Quantum Max Cut on a graph with 7 vertices and 11 edges

On 7 qubits, hᵢⱼ = (1 − SWAPᵢⱼ)/2 projects on a singlet. Bound the top eigenvalue λ of Σ hᵢⱼ over the 11 edges 1–2, 2–3, 2–4, 2–6, 3–4, 3–6, 4–5, 4–7, 5–6, 5–7, 6–7.

Bounds are rounded outwards (lower ones down, upper ones up). Percentages come from the printed bounds, and the share of λ that the matching achieves is rounded down.

Any state's score bounds λ from below. A maximum cut, {1,4,6} | {2,3,5,7}, misses 2–3, 5–7, and scores 9/2 as a product state. Singlets on the matching 2–3, 4–7, 5–6 leave 1/4 on the other edges, and score 3 + 8/4 = 5.

From above, a star of d edges has Σh ≤ (d+1)/2, so the positive parts of 2⟨h⟩ − 1 form a fractional matching. Its dual, yᵢ + yⱼ ≥ 1 with y = 1 on {2} and 1/2 on {3…7} (0 elsewhere), gives λ ≤ (11 + 3.5)/2 = 7.25.

Squares of Hermitian operators are nonnegative, and expand by h² = h and {hᵢⱼ, hᵢₖ} = (hᵢⱼ + hᵢₖ − hⱼₖ)/2. Images are under the 4 symmetries generated by (5 7) and (4 6).
  (3 − 2h₁₂ − (h₂₃ + h₂₄ + h₂₆))² = 9 − 5h₁₂ − 3(h₂₃ + h₂₄ + h₂₆) − (h₁₃ + h₁₄ + h₁₆) − 0.5(h₃₄ + h₃₆ + h₄₆), weight 19
  (3 − h₂₃ − 2(h₃₄ + h₃₆))² = 9 − 3h₂₃ − 5(h₃₄ + h₃₆) − (h₂₄ + h₂₆) − 2h₄₆, weight 1
  (6 − h₂₄ − 3(h₃₄ + h₄₅ + h₄₇))² = 36 − 6.5h₂₄ − 16.5(h₃₄ + h₄₅ + h₄₇) − 1.5(h₂₃ + h₂₅ + h₂₇) − 4.5(h₃₅ + h₃₇ + h₅₇), weight 4, 2 images
  (3 − 2(h₂₃ + h₂₄ + h₃₄))² = 9 − 6(h₂₃ + h₂₄ + h₃₄), weight 2, 2 images
  (3 − 2(h₄₅ + h₄₇ + h₅₇))² = 9 − 6(h₄₅ + h₄₇ + h₅₇), weight 5, 2 images
The weighted sum is ≥ 0, with constant 19×9 + 9 + 2×4×36 + 2×2×9 + 2×5×9 = 594. Dropping non-edges, each coefficient of −h should reach 96:
  1–2: 19×5 = 95, short by 1
  2–3: 19×3 + 3 + 2×4×1.5 + 2×2×6 = 96
  2–4, 2–6: 19×3 + 1 + 4×6.5 + 2×6 = 96
  3–4, 3–6: 19×0.5 + 5 + 4×16.5 + 2×6 = 92.5, short by 3.5 each
  4–5, 4–7, 5–6, 6–7: 4×16.5 + 5×6 = 96
  5–7: 2×4×4.5 + 2×5×6 = 96
Since h ≤ 1, λ ≤ (594 + 8)/96 < 6.2709.

Diagonalization certifies 5.88663 ≤ λ ≤ 5.88664. Measured from the lower end, the stars are 23% off and these squares 6.5%. At level k of a hierarchy, a semidefinite program finds the best sum of squares of degree-k polynomials in Paulis or swaps:
  Pauli level 1 (12 moments): λ ≤ 8.0001, 36% off
  swap level 1 (53 moments): λ ≤ 5.9365, 0.85% off
  Pauli level 2 (53 moments): λ ≤ 5.8983, 0.20% off
  swap level 2 (89 moments, 0.8 s): λ ≤ 5.88664, <0.001% off

Uncertified ⟨h⟩ at swap level 1 (in brackets, the top eigenstate), for one edge of each symmetry class: 0.90 (0.93) on 1–2, 0.28 (0.24) on 2–3, 0.42 (0.41) on 2–4, 0.62 (0.60) on 3–4, 0.64 (0.67) on 4–5, 0.11 (0.00) on 5–7. The relaxation puts 7.539 on the 21 pairs within {1…7}, where a total spin ≥ 1/2 allows (7 − 1)(7 + 3)/8 = 7.5. That constraint alone gives 5.9353, closing 2% of the gap.

Total spin 7/2 scores 0. For each lower total spin S, the top eigenvalue, and its bound from swap level 1 with ⟨hS²⟩ = S(S+1)⟨h⟩ imposed:
  S = 5/2, irrep [6,1], dimension 7 − 1 = 6: x/2 ≈ 3.080, where x⁴ − 14x³ + 65x² − 112x + 56 = 0; bound 3.081
  S = 3/2, irrep [5,2], dimension 21 − 7 = 14: 5.129; bound 5.134
  S = 1/2, irrep [4,3], dimension 35 − 21 = 14: x/2 ≈ 5.887, where x⁴ − 33x³ + 391x² − 1955x + 3460 = 0; bound 5.895
Only S = 1/2 has a bound reaching λ.

By the printed squares alone, the matching achieves 5/6.2709 ≥ 79.7% of λ.